A strict-correlation bound on the ground state of three electrons hopping on 9 sites of a square lattice

A finite lattice model has three spin-½ electrons, at most two per site. The sites are A (1,0), B (0,1), C (1,1), D (0,2), E (1,2), F (2,2), G (3,2), H (1,3), J (2,3):

    A
  B C
  D E F G
    H J

The softened Coulomb pair energy 200/√(r² + 1) is rounded to w = 141, 115, 89, 82, 67, 63, 60 at squared distances r² = 1, 2, 4, 5, 8, 9, 10. A pair on one site has w = 200. A trap 14r² around E gives the rounded site energies v = A 56, B 28, C 14, D 14, E 0, F 14, G 56, H 14, J 28. With n_i counting the particles on site i, the Hamiltonian is Ĥ = T + Σ v_i n_i + W, where W is the total repulsion and T hops with amplitude −t = −15 along the bonds AC, BC, BD, CE, DE, EF, EH, FG, FJ, HJ. E₀ is its lowest eigenvalue.

Bounds are rounded outwards (lower ones down, upper ones up). Gaps come from the printed numbers.

The pair energies are
    A   B   C   D   E   F   G   H   J
A 200 115 141  82  89  82  67  63  60
B     200 141 141 115  82  60  82  67
C         200 115 141 115  82  89  82
D             200 141  89  63 115  82
E                 200 141  89 141 115
F                     200 141 115 141
G                         200  82 115
H                             200 141
J                                 200

Upper bounds. Without hopping, a best configuration (list of occupied sites) is ADJ, with repulsion 82 + 60 + 82 = 224 and site energy 98, so E₀ ≤ 322. A trial vector from diagonalizing 324 states of least |S_z| gives E₀ ≤ 274.27, with ⟨n⟩ = A 0.26, B 0.41, C 0.32, D 0.38, E 0.26, F 0.32, G 0.26, H 0.38, J 0.41. Gaps are relative to the 47.73 that hopping gains.

Lower bounds. For any potential u, Ĥ = (T + Σ (v_i + u_i) n_i) + (W − Σ u_i n_i). The first part describes free fermions, and is at least the sum of its lowest filled levels, which are rounded down here. The second is classical, and is at least its minimum over the 156 configurations.
1. Take u = 0. The filled levels sum to −2·27.82 − 2.79 = −58.43. The classical minimum is 212, at ADG (tied with AGH). So E₀ ≥ 153.57 (gap 253%).
2. Take u = −v, which leaves bare hopping. The filled levels sum to −2·38.37 − 24.28 = −101.02. The classical minimum is 224 + 98 = 322, at ADJ (tied with BGH). So E₀ ≥ 220.98 (gap 112%).
3. Take the mean field of the trial occupations, Σ_{j≠i} w_ij ⟨n_j⟩ + 100⟨n_i⟩, rounded and shifted: u = (0, 35, 67, 48, 99, 67, 0, 48, 35). The filled levels sum to 2·35.22 + 41.97 = 112.41. The classical minimum is 297 − 169 = 128, at BEJ. So E₀ ≥ 240.41 (gap 71%).
4. Maximize over u, which is Kohn–Sham theory with the strictly correlated functional, and round: u = (0, 29, 55, 46, 86, 55, 0, 46, 29). The filled levels sum to 2·28.73 + 36.58 = 94.04. The classical minimum is 224 − 75 = 149, at ADJ (tied with AEJ, BEG, BFH, BGH and CDJ). So E₀ ≥ 243.04 (gap 65%).

Before u is rounded, mixtures of the free ground states and of the classical minima share one density, A 0.14, B 0.50, C 0.36, D 0.36, E 0.28, F 0.36, G 0.14, H 0.36, J 0.50 (uncertified). The determinant of the filled levels is itself a trial state, with energy at most 294.1. The gap of 31.23 has two sources: the trial vector lies 13.00 above step 4's sum of levels and 18.23 above its classical minimum. Eight of the vector's likeliest configurations are
configuration | repulsion W | Σu | W − Σu above its minimum | probability
ADJ | 82 + 60 + 82 = 224 | 75 | 0 | 0.070
BGH | 60 + 82 + 82 = 224 | 75 | 0 | 0.070
BFH | 82 + 82 + 115 = 279 | 130 | 0 | 0.068
CDJ | 115 + 82 + 82 = 279 | 130 | 0 | 0.068
BEJ | 115 + 67 + 115 = 297 | 144 | 4 | 0.038
ADF | 82 + 82 + 89 = 253 | 101 | 3 | 0.032
CGH | 82 + 89 + 82 = 253 | 101 | 3 | 0.032
AEJ | 89 + 60 + 115 = 264 | 115 | 0 | 0.027

Changing the hopping, with u optimized anew and each gap relative to that hopping's gain:
t | E₀ ≥, with u = 0 | E₀ ≥, best u | E₀ ≤ | gap
3 | 220.1 | 312.63 | 319.73 | 313%
8 | 195.8 | 286.42 | 306.87 | 135%
15 | 153.5 | 243.04 | 274.27 | 65%
30 | 56.5 | 147.29 | 184.58 | 27%
80 | −276.9 | −182.18 | −142.62 | 8.5%
300 | −1756.4 | −1659.71 | −1618.75 | 2.1%